Randomly cut springs in a harmonic chain: the zero-point energy

Atoms of mass 1 on the infinite chain have one displacement x each. A site has 2 neighbours. A bond costs ½K(x_i − x_j)², with K = 1. Independently, with probability 1/2, each bond is removed.
Bound the quantum ground-state energy per atom, e, with ħ = 1.

Bounds and ranges, including those in percent, are rounded outwards (lower ends down, upper ends up). Gaps and other percentages come from the printed bounds.

Let ξ = 1 or 0 be the factor on a bond's stiffness, so that ξ_k = ⟨ξᵏ⟩ = 1/2 for every k ≥ 1. With D the force-constant matrix in mass-weighted coordinates, e = ½ tr √D per atom. This is 0.636588 to 0.636636 if every ξ = 1, and 0 if every ξ = 0. It is jointly concave in the ξ's and, as a trace norm, jointly convex in their square roots. By Jensen's inequality, the uniform crystal with ξ = 1/2 gives e ≤ 0.451, and that with ξ = 1/4 = ⟨√ξ⟩² gives e ≥ 0.318. The latter is also the energy of two pure domains, up to rounding.

At most μ₀ = 1/2 mode per atom can have ω > 0. The moments μ_k = tr Dᵏ per atom are sums over closed walks on the springs. Staying on one has the weight K(1/m_i + 1/m_j), and stepping to another at the same atom ±K/m. Using one bond j times brings a factor ξ_j:
μ₁ = 2ξ₁ = 1
μ₂ = 4ξ₂ + 2ξ₁² = 5/2
μ₃ = 8ξ₃ + 12ξ₁ξ₂ = 7
μ₄ = 16ξ₄ + 32ξ₁ξ₃ + 18ξ₂² + 4ξ₁²ξ₂ = 21
μ₅ = 32ξ₅ + 80ξ₁ξ₄ + 100ξ₂ξ₃ + 20ξ₁²ξ₃ + 20ξ₁ξ₂² = 66

Now 2e sums ω over the modes, and μ_k sums ω²ᵏ. By Hölder's inequality, e ≤ ½√(μ₀μ₁) ≤ 0.3536 and e ≥ ½√(μ₁³/μ₂) ≥ 0.3162. Polynomials that are nonnegative for ω ≥ 0 and have no odd power beyond ω, summed over the modes, do better:
(ω − 1)²(ω − 2)²(ω² + 6ω + 11) = ω⁶ − 12ω⁴ + 75ω² − 108ω + 44 ≥ 0, so 216e ≤ 44μ₀ + 75μ₁ − 12μ₂ + μ₃, or e ≤ 0.3426.
ω(ω − 1.5)⁴(ω³ + 6ω² + 13.05ω + 10.8) = ω⁸ − 9.45ω⁶ + 35.4375ω⁴ − 79.734375ω² + 54.675ω ≥ 0, so 109.35e ≥ 79.734375μ₁ − 35.4375μ₂ + 9.45μ₃ − μ₄, or e ≥ 0.3318.

Such polynomials with n double roots need the moments up to μ_2n, and the best roots are Gauss nodes. The moments are exact, from an expansion in the fluctuations of ξ with the listed number of terms.
n | μ_2n/μ_(2n−1) | terms | e ≥ | e ≤ | gap/upper bound | seconds from n − 1 to n
2 | 3.00 | 24 | 0.3340 | 0.3416 | 2.2% | 0.002
3 | 3.25 | 64 | 0.33800 | 0.34010 | 0.62% | 0.002
4 | 3.39 | 156 | 0.33900 | 0.33986 | 0.25% | 0.002
5 | 3.47 | 356 | 0.33944 | 0.33977 | 0.097% | 0.003
6 | 3.53 | 784 | 0.339586 | 0.339743 | 0.046% | 0.005
8 | 3.61 | 3536 | 0.339687 | 0.339726 | 0.011% | 0.01
10 | 3.67 | 15104 | 0.339709 | 0.339723 | 0.0041% | 0.04
11 | 3.69 | 30848 | 0.339716 | 0.339723 | 0.0021% | 0.1
In all, 0.339716 ≤ e ≤ 0.339723.

The random mixture lies 6.72% to 6.74% above two pure domains. At other probabilities, with n = 15:
probability | μ₁ | μ₂ | e ≥ | e ≤ | excess over domains
0.1 | 1.8 | 5.22 | 0.583013 | 0.583239 | 1.75% to 1.80%
0.25 | 1.5 | 4.125 | 0.496068 | 0.496101 | 3.89% to 3.91%
0.75 | 0.5 | 1.125 | 0.173568 | 0.173569 | 9.053% to 9.063%
0.9 | 0.2 | 0.42 | 0.070217 | 0.070218 | 10.293% to 10.304%